Six strictly correlated electrons in a Gaussian dot with a Gaussian core

In the continuous plane, six electrons have a density ρ that is the sum of a part ∝ exp(−r²), holding 1, and a part ∝ exp(−r²/9), holding 5. Pairs at distance d repel with w = 1/d. V is the least mean repulsion of any plan, a joint distribution of the 6 positions with density ρ.

Bounds on V are rounded outwards (lower ones down, upper ones up), and percentages come from the printed numbers.

A first bound uses only ∫r²ρ = 1·1 + 5·9 = 46. As Σ_{i<j} d² = 6Σ|r_i|² − |Σr_i|², the mean d² of the 15 pairs is at most (2/5)·46 = 18.4, and since w is falling and convex in d², V is at least 15 times w at that d²: V ≥ 3.49.

Upper bounds. The mean number N(r) within r is 1, 2, … at r = 0.908, 1.50, 2.15, 2.87, 3.81. Cut ρ into 2400 thin annuli of equal weight, deal them into 400 equally likely configurations, optimize each one's angles and rotate it at random. Placing electrons at N(r) = t, 1 + t, 2 + t, … for 0 < t < 1 gives V ≤ 4.65517, the zigzag t, 2 − t, 2 + t, 4 − t, 4 + t, … gives 4.59899, and annealing the deal gives 4.59064 (5 s).

Lower bounds. Suppose w ≥ g = u(r) + u(r′) + Σ_{l≤L} K_l(r, r′) cos lθ at all radii and mutual angles θ, where each kernel K_l is positive semidefinite. Summed over all pairs and self-pairs, its term is a sum of squared multipole moments, which average at least those of ρ (zero for l > 0). So V ≥ 5∫ρu + ½∬ρρK₀ − ½Σ∫ρK_l(r, r). A semidefinite program finds g in 18 radial splines, and interval arithmetic checks it everywhere, lowering it slightly where needed. Gaps to the best plan are relative to its repulsion:
L | unknowns | V ≥ | gap | time | g at r = r′ = 2.2
0 | 171 | 3.77201 | 18% | 6 s | 0.227
1 | 342 | 4.46940 | 2.6% | 8 s | 0.315 + 0.110 cos θ
2 | 513 | 4.58665 | 0.087% | 10 s | 0.358 + 0.167 cos θ + 0.037 cos 2θ
3 | 684 | 4.58990 | 0.016% | 13 s | 0.372 + 0.187 cos θ + 0.051 cos 2θ + 0.008 cos 3θ
4 | 855 | 4.58992 | 0.016% | 13 s | 0.372 + 0.187 cos θ + 0.051 cos 2θ + 0.008 cos 3θ
Terms of g under 0.0005 in size are left out.

So 4.58992 ≤ V ≤ 4.59064. What follows is uncertified.

The bound's derivative approximates the Kantorovich potential v = δV/δρ; a trap −v would balance the repulsion. The last three columns are averages over the best plan, for an electron at r and for the count within r:
r | N(r) | ρ | v − v(5.4) | r² × outward force | distance to nearest neighbour | count's variance
0.37 | 0.20 | 0.45 | 1.70 | 0.03 | 1.8 | 0.16
0.67 | 0.60 | 0.37 | 1.60 | 0.17 | 1.7 | 0.24
0.99 | 1.14 | 0.28 | 1.46 | 0.45 | 1.8 | 0.23
1.3 | 1.67 | 0.21 | 1.31 | 0.84 | 1.8 | 0.44
1.6 | 2.16 | 0.16 | 1.16 | 1.26 | 1.9 | 0.43
2 | 2.78 | 0.12 | 0.968 | 1.85 | 2.2 | 0.17
2.3 | 3.22 | 0.10 | 0.834 | 2.27 | 2.3 | 0.21
2.7 | 3.78 | 0.079 | 0.673 | 2.73 | 2.5 | 0.49
3.1 | 4.28 | 0.061 | 0.532 | 3.18 | 2.7 | 0.51
3.7 | 4.91 | 0.039 | 0.352 | 3.71 | 3.1 | 0.17
4.4 | 5.42 | 0.021 | 0.183 | 4.17 | 3.5 | 0.24
5.4 | 5.80 | 0.0069 | 0 | 4.57 | 4.4 | 0.16

How closely the rounded series for g follow w at r = r′ = 2.2 (rounded and not yet lowered, they can slightly exceed it):
θ | w | L = 1 | L = 2 | L = 4
15° | 1.741 | 0.421 | 0.551 | 0.602
30° | 0.878 | 0.410 | 0.521 | 0.559
45° | 0.594 | 0.393 | 0.476 | 0.499
60° | 0.455 | 0.370 | 0.423 | 0.432
75° | 0.373 | 0.343 | 0.369 | 0.371
90° | 0.321 | 0.315 | 0.321 | 0.321
105° | 0.286 | 0.287 | 0.283 | 0.285
120° | 0.262 | 0.260 | 0.256 | 0.261
150° | 0.235 | 0.220 | 0.232 | 0.236
180° | 0.227 | 0.205 | 0.228 | 0.228

Each program's dual is a relaxed pair distribution. In any plan 6 + 2⟨Σ_{i<j} cos lθ⟩ is a mean square, but these distributions need to keep it nonnegative only for l ≤ L:
l | L = 1 | L = 2 | L = 4 | plan
1 | 0.5 | 0.1 | 0.04 | 0.01
2 | −18 | 2.3 | 2.6 | 2.6
3 | 19 | −5 | 0.1 | 0.1
4 | 18 | 22 | 17 | 15
5 | −7 | −3 | 1.2 | 0.5
6 | 4 | 10 | 9 | 10

Some of the plan's configurations, as radii and angles from the outermost, with their repulsion before rounding:
5.9 at 0°, 2.6 at 137°, 2.5 at 225°, 1.7 at 51°, 1.7 at 311°, 0.26 at 179°: repulsion 4.53
5.0 at 0°, 3.0 at 153°, 2.6 at 244°, 1.8 at 69°, 1.3 at 328°, 0.46 at 177°: repulsion 4.58
4.6 at 0°, 3.3 at 169°, 2.4 at 261°, 2.0 at 83°, 1.1 at 347°, 0.60 at 179°: repulsion 4.61
4.2 at 0°, 3.6 at 167°, 2.5 at 261°, 2.0 at 83°, 0.96 at 345°, 0.73 at 181°: repulsion 4.62
4.0 at 0°, 3.9 at 176°, 2.2 at 268°, 2.1 at 88°, 0.85 at 356°, 0.82 at 180°: repulsion 4.63